Handy–Bessis bounds for the well exp(3x) + 4 exp(−x) + exp(−3x)

A particle on the whole line has H = ½p² + V, with V = exp(3x) + 4 exp(−x) + exp(−3x) and ħ = m = 1. Bound the lowest level, E₀.

Bounds, including derived ones, are rounded outwards (lower ones down, upper ones up). Widths and widening factors come from the printed numbers.

In z = eˣ the potential is z³ + 4z⁻¹ + z⁻³, and a prime is d/dx = z d/dz. The lowest state has no node, so μₜ = ∫zᵗψ dx are the moments of a positive measure. For a test function h, (H − E)h = R with
  R = −0.5h″ + (z³ + 4z⁻¹ + z⁻³ − E)h.
At E = E₀, ∫Rψ dx = 0. Taking h = zᵗ for any integer t gives
  μₜ₊₃ − [0.5t² + E]μₜ + 4μₜ₋₁ + μₜ₋₃ = 0
With μ₀ = 1, in terms of E, μ₁, μ₋₁, μ₂, μ₋₂ and μ₃,
  μ₋₃ = E − 4μ₋₁ − μ₃
  μ₋₄ = 0.5μ₋₁ + Eμ₋₁ − μ₂ − 4μ₋₂
  μ₄ = −4 + 0.5μ₁ + Eμ₁ − μ₋₂
  μ₋₅ = −4E − μ₁ + 16μ₋₁ + 2μ₋₂ + Eμ₋₂ + 4μ₃

Their Hankel matrix must be positive, also when weighted by z. Where that fails, some h has R > 0, which the integral above forbids at E₀. At E = 7,
  h = z² − 7z + 15.4 − 9.7z⁻¹ + 2z⁻²
  h″ = 4z² − 7z − 9.7z⁻¹ + 8z⁻²
  R = z⁵ − 7z⁴ + 15.4z³ − 18.7z² + 58.5z − 135.8 + 135.35z⁻¹ − 63.8z⁻² + 23.4z⁻³ − 9.7z⁻⁴ + 2z⁻⁵
R is positive for z > 0, with minimum 0.21 at z ≈ 1.18. As h > 0 too, the local energy E + R/h exceeds E, and E₀ > 7 (Barta).
At E = 9.5,
  h = z³ − 11z² + 44.5z − 79.5 + 62.1z⁻¹ − 22z⁻² + 3z⁻³
  h″ = 9z³ − 44z² + 44.5z + 62.1z⁻¹ − 88z⁻² + 27z⁻³
  R = z⁶ − 11z⁵ + 44.5z⁴ − 93.5z³ + 192.6z² − 511z + 937.25 − 950z⁻¹ + 545.9z⁻² − 209.5z⁻³ + 74.1z⁻⁴ − 22z⁻⁵ + 3z⁻⁶
R is positive for z > 0, with minimum 0.11 at z ≈ 0.741. Here h changes sign at z ≈ 0.555 and 2.37. Kept only where h < 0, so that hR < 0, the test function is a trial state of energy below E, so E₀ < 9.5.
The table has the best bounds found as more moments are used, each with an exactly checked h. Diagonalization guides the search for E. The interval's width is relative to the first excitation energy, E₁ − E₀ ≈ 5.61.

moments | matrix size | E₀ | width | seconds
z⁻³ to z³ | 4 | ≥ 5.6 | — | 0.02
z⁻⁴ to z⁴ | 5 | ≥ 5.6 | — | 0.03
z⁻⁵ to z⁵ | 6 | ≥ 7.3 | — | 0.03
z⁻⁶ to z⁶ | 7 | [7.3, 9.2] | 0.34 | 0.04
z⁻⁷ to z⁷ | 8 | [8.06, 9.2] | 0.20 | 0.05
z⁻⁸ to z⁸ | 9 | [8.06, 8.39] | 0.059 | 0.07
z⁻¹⁰ to z¹⁰ | 11 | [8.253, 8.299] | 0.0082 | 0.1
z⁻¹² to z¹² | 13 | [8.2789, 8.2841] | 9.3×10⁻⁴ | 0.2
z⁻¹⁴ to z¹⁴ | 15 | [8.28122, 8.28162] | 7.1×10⁻⁵ | 0.2
z⁻¹⁶ to z¹⁶ | 17 | [8.281357, 8.281377] | 3.6×10⁻⁶ | 0.3

With moments from z⁻⁸ to z⁸: leaving out the matrix weighted by z widens the interval to [7.99, 8.39], by a factor of 1.2.

Let E* be the lowest level for V = exp(3x) + 2 exp(−x) + exp(−3x). With test functions h,
  R = −0.5h″ + (z³ + 2z⁻¹ + z⁻³ − E)h
  μₜ₊₃ − [0.5t² + E]μₜ + 2μₜ₋₁ + μₜ₋₃ = 0
  μ₋₃ = E − 2μ₋₁ − μ₃
  μ₋₄ = 0.5μ₋₁ + Eμ₋₁ − μ₂ − 2μ₋₂
  μ₄ = −2 + 0.5μ₁ + Eμ₁ − μ₋₂
At E = 5,
  h = z² − 7z + 16.2 − 10z⁻¹ + 2z⁻²
  h″ = 4z² − 7z − 10z⁻¹ + 8z⁻²
  R = z⁵ − 7z⁴ + 16.2z³ − 17z² + 42.5z − 95 + 88.4z⁻¹ − 41z⁻² + 20.2z⁻³ − 10z⁻⁴ + 2z⁻⁵
R is positive for z > 0, with minimum 0.17 at z ≈ 1.09. Also h > 0, so E* > 5.
At E = 7.4,
  h = z³ − 10z² + 37.5z − 63.16 + 46.7z⁻¹ − 15.6z⁻² + 2z⁻³
  h″ = 9z³ − 40z² + 37.5z + 46.7z⁻¹ − 62.4z⁻² + 18z⁻³
  R = z⁶ − 10z⁵ + 37.5z⁴ − 75.06z³ + 142.7z² − 331.85z + 545.384 − 505.25z⁻¹ + 277.54z⁻² − 118.16z⁻³ + 50.7z⁻⁴ − 15.6z⁻⁵ + 2z⁻⁶
R is positive for z > 0, with minimum 0.061 at z ≈ 1.70. Here h changes sign at z ≈ 0.543 and 2.46, so E* < 7.4.
Moments from z⁻¹⁶ to z¹⁶ put E* in [6.3959253, 6.395933], and E* − E₀ in [−1.8854517, −1.8854240].